Is there a gap in a qutrit chain with the moves 01 ↔ 10, 11 ↔ 20 and 12 ↔ 21?

Each site of an infinite chain has the states |0⟩, |1⟩, |2⟩, and H = Σhᵢ, where hᵢ acts on 2 consecutive sites as P₁ + P₂ + P₃, with orthogonal projectors on
P₁: |01⟩ − |10⟩
P₂: 2|11⟩ − |20⟩
P₃: |12⟩ − 2|21⟩
Bound Δ, the infimum of the positive spectrum over all finite defects and domain walls between zero-energy states.

Lower bounds on the levels εₘ are rounded down.

The moves conserve the count N(1) + 2N(2). Up to period 3, the repeating patterns on which no term acts are 0 and 2.

On 3 sites, h₁+h₂ splits the strings on which it acts into connected classes:
001 010 100: [[1,−1,0], [−1,2,−1], [0,−1,1]]/2, eigenvalues 0, 1/2, 3/2
011 020 101 110 200: [[13,−4,−5,0,0], [−4,2,0,0,0], [−5,0,10,−5,0], [0,0,−5,13,−4], [0,0,0,−4,2]]/10, characteristic polynomial x(10x² − 15x + 1)(10x² − 25x + 11), eigenvalues 0, (15 − √185)/20, (25 − √185)/20, (15 + √185)/20, (25 + √185)/20
012 021 102: [[7,−4,−5], [−4,8,0], [−5,0,5]]/10, characteristic polynomial x(10x² − 20x + 9), eigenvalues 0, (10 − √10)/10, (10 + √10)/10
111 120 201 210: [[16,−4,−4,0], [−4,4,0,−4], [−4,0,7,−5], [0,−4,−5,13]]/10, characteristic polynomial (50x² − 100x + 1)(5x² − 10x + 4), eigenvalues (10 − 7√2)/10, (5 − √5)/5, (5 + √5)/5, (10 + 7√2)/10
112 121 202 211 220: [[5,−2,−2,0,0], [−2,5,0,−2,0], [−2,0,1,0,0], [0,−2,0,8,−2], [0,0,0,−2,1]]/5, characteristic polynomial x(625x⁴ − 2500x³ + 3150x² − 1300x + 89), eigenvalues 0, 0.0847, 0.650, 1.35, 1.92
122 212 221: [[1,−2,0], [−2,5,−2], [0,−2,4]]/5, eigenvalues 0, 3/5, 7/5

Lower bounds. Let εₘ be the least nonzero level of m consecutive terms with open ends. Terms more than 1 apart commute, so their products are ≥ 0, and ‖h‖ ≤ 1. Squaring the block and adding its translates, as Knabe did, then gives Δ ≥ (mεₘ − 1)/(m − 1), which no length below makes positive. A semidefinite program also looks for a γ for which H² − γH splits into positive m-term pieces and positive distant products, so Δ ≥ γ.
m | largest matrix | εₘ ≥ | in the class of | unknowns in the program | γ | seconds
2 | 5 | 0.0100 | 111 | 3 | fails (≈ −0.86) | 0.02
3 | 12 | 0.00761 | 0111 | 39 | fails (≈ −0.12) | 0.05
4 | 30 | 0.00603 | 00111 | 333 | fails (≈ −0.035) | 0.2
5 | 76 | 0.00492 | 000111 | – | not run | 0.06
6 | 196 | 0.00411 | 0000111 | – | not run | 0.2

Upper bounds. H maps a finite defect in such patterns only to other shapes and positions of it, and any positive level among these is at least Δ (z is the Bloch phase per step, tried at ±1). A search of hundreds of defects for low levels gave these examples:
- …222 1 222… only hops, in steps of 1. On it 5H = 5 − 2z − 2z⁻¹. At z = 1 this is 1/5.
- …000 1 000… only hops, in steps of 1. On it 2H = 2 − z − z⁻¹. Its rank is 0 at z = 1 but 1 at z = −1. So a band rises continuously from zero, as about 0.50 times the squared change in wave number.

Hence Δ = 0, and no block of any length could give a positive bound.